Symmetry sectors of hard-core bosons on two tetrahedra that share an edge

The bonds ⟨ij⟩ are 1–2, 1–3, 1–4, 2–3, 2–4, 3–4, 3–5, 3–6, 4–5, 4–6, 5–6. N bosons, at most one to a site, have H = Σ [V nᵢnⱼ + t(bᵢ†bⱼ + bⱼ†bᵢ)]. Enclose the lowest eigenvalue E₀, and find its symmetry, for
  (a) N = 4; t = 2 on 1–2, 3–4, 5–6 and 1 elsewhere; V = 8 on 1–2, 5–6 and −2 elsewhere
  (b) N = 4; t = 3; V = 2
  (c) N = 4; t = 3; V = −2

Bounds are rounded outwards (lower ones down, upper ones up), and the distance from E₀ to the levels of any other sector is rounded down.

(a) Split the 15 states by their signs under the site swap (1 2)(3 4)(5 6), the site swap (1 5)(2 6)(3 4) and the site swap (1 6)(2 5)(3 4). In a sector, the amplitudes of a few configurations fix the rest, and each row below gives Hψ at one of them.

Sector (+ + +), on 111100, 111010, 110011, 101110, 101101: [[−2, 4, 0, 0, 0], [1, 6, 1, 1, 1], [0, 8, 16, 0, 0], [0, 4, 0, −10, 4], [0, 4, 0, 4, −10]]. Its characteristic polynomial is x⁵ − 284x³ − 640x² + 9984x + 23744 = (x + 14)(x⁴ − 14x³ − 88x² + 592x + 1696). At x = −7 − u, x⁴ − 14x³ − 88x² + 592x + 1696 is u⁴ + 42u³ + 500u² + 1606u + 443, which has no zero for u ≥ 0. The lowest root is −14.

Sector (+ + −), on 111010: one level, −2.

Sector (+ − +), on 111010: one level, −2.

Sector (+ − −), on 111100, 111010: [[−2, 4], [1, 6]]. Each diagonal entry, less the sizes of the rest of its row, gives the start of a Gershgorin disc: −6, 5. So no level is below −6.

Sector (− + +), on 111010: one level, 2.

Sector (− + −), on 111010, 101110: [[2, 1], [4, −10]]. Its polynomial is x² + 8x − 24. The lowest root is −4 − 2√10 ≈ −10.3246.

Sector (− − +), on 111010, 101101: [[2, −1], [−4, −10]]. Its polynomial is that of (− + −).

Sector (− − −), on 111010: one level, 2.

So E₀ = −14, in sector (+ + +). Every level of the other sectors is at least 3.67 higher.

(b) Split the 15 states by their signs under the site swap (1 2)(3 4)(5 6), the site swap (1 5)(2 6)(3 4) and the site swap (1 6)(2 5)(3 4).

Sector (+ + +), on 111100, 111010, 110011, 101110, 101101: [[12, 12, 0, 0, 0], [3, 14, 3, 3, 3], [0, 24, 4, 0, 0], [0, 12, 0, 10, 6], [0, 12, 0, 6, 10]]. Its polynomial is x⁵ − 50x⁴ + 756x³ − 3424x² − 4288x + 35328 = (x − 4)(x⁴ − 46x³ + 572x² − 1136x − 8832). At x = −2.82 − u, x⁴ − 46x³ + 572x² − 1136x − 8832 is u⁴ + 57.28u³ + 1008.8744u² + 5549.21…u + 15.11…, and at x = −2.81 it has the other sign, about −40.27. The factor x − 4 vanishes at 4. So the lowest root lies between −2.82 and −2.81.

Sector (+ + −), on 111010: one level, 2.

Sector (+ − +), on 111010: one level, 2.

Sector (+ − −), on 111100, 111010: [[12, 12], [3, 14]]. Gershgorin's discs start at 0, 11. So no level is below 0.

Sector (− + +), on 111010: one level, 8.

Sector (− + −), on 111010, 101110: [[8, 3], [12, 10]]. Gershgorin's discs start at 5, −2. So no level is below −2.

Sector (− − +), on 111010, 101101: [[8, −3], [−12, 10]]. Gershgorin's discs start at 5, −2. So no level is below −2.

Sector (− − −), on 111010: one level, 8.

So −2.82 ≤ E₀ ≤ −2.81, in sector (+ + +). Every level of the other sectors is at least 0.81 higher.

(c) Split the 15 states by their signs under the site swap (1 2)(3 4)(5 6), the site swap (1 5)(2 6)(3 4) and the site swap (1 6)(2 5)(3 4).

Sector (+ + +), on 111100, 111010, 110011, 101110, 101101: [[−12, 12, 0, 0, 0], [3, −2, 3, 3, 3], [0, 24, −4, 0, 0], [0, 12, 0, −10, 6], [0, 12, 0, 6, −10]]. Its polynomial is x⁵ + 38x⁴ + 324x³ − 2624x² − 41920x − 113664 = (x + 4)(x + 16)(x³ + 18x² − 100x − 1776). At x = −18.11 − u, x³ + 18x² − 100x − 1776 is −(u³ + 36.33u² + 231.9563u + 1.07…), and at x = −18.1 it is 1.239. The factor x + 16 vanishes at −16 and x + 4 vanishes at −4. So the lowest root lies between −18.11 and −18.1.

Sector (+ + −), on 111010: one level, −14.

Sector (+ − +), on 111010: one level, −14.

Sector (+ − −), on 111100, 111010: [[−12, 12], [3, −2]]. Its polynomial is x² + 14x − 12. The lowest root is −7 − √61 ≈ −14.8102.

Sector (− + +), on 111010: one level, −8.

Sector (− + −), on 111010, 101110: [[−8, 3], [12, −10]]. Its polynomial is x² + 18x + 44. The lowest root is −9 − √37 ≈ −15.0828.

Sector (− − +), on 111010, 101101: [[−8, −3], [−12, −10]]. Its polynomial is that of (− + −).

Sector (− − −), on 111010: one level, −8.

So −18.11 ≤ E₀ ≤ −18.1, in sector (+ + +). Every level of the other sectors is at least 3.01 higher.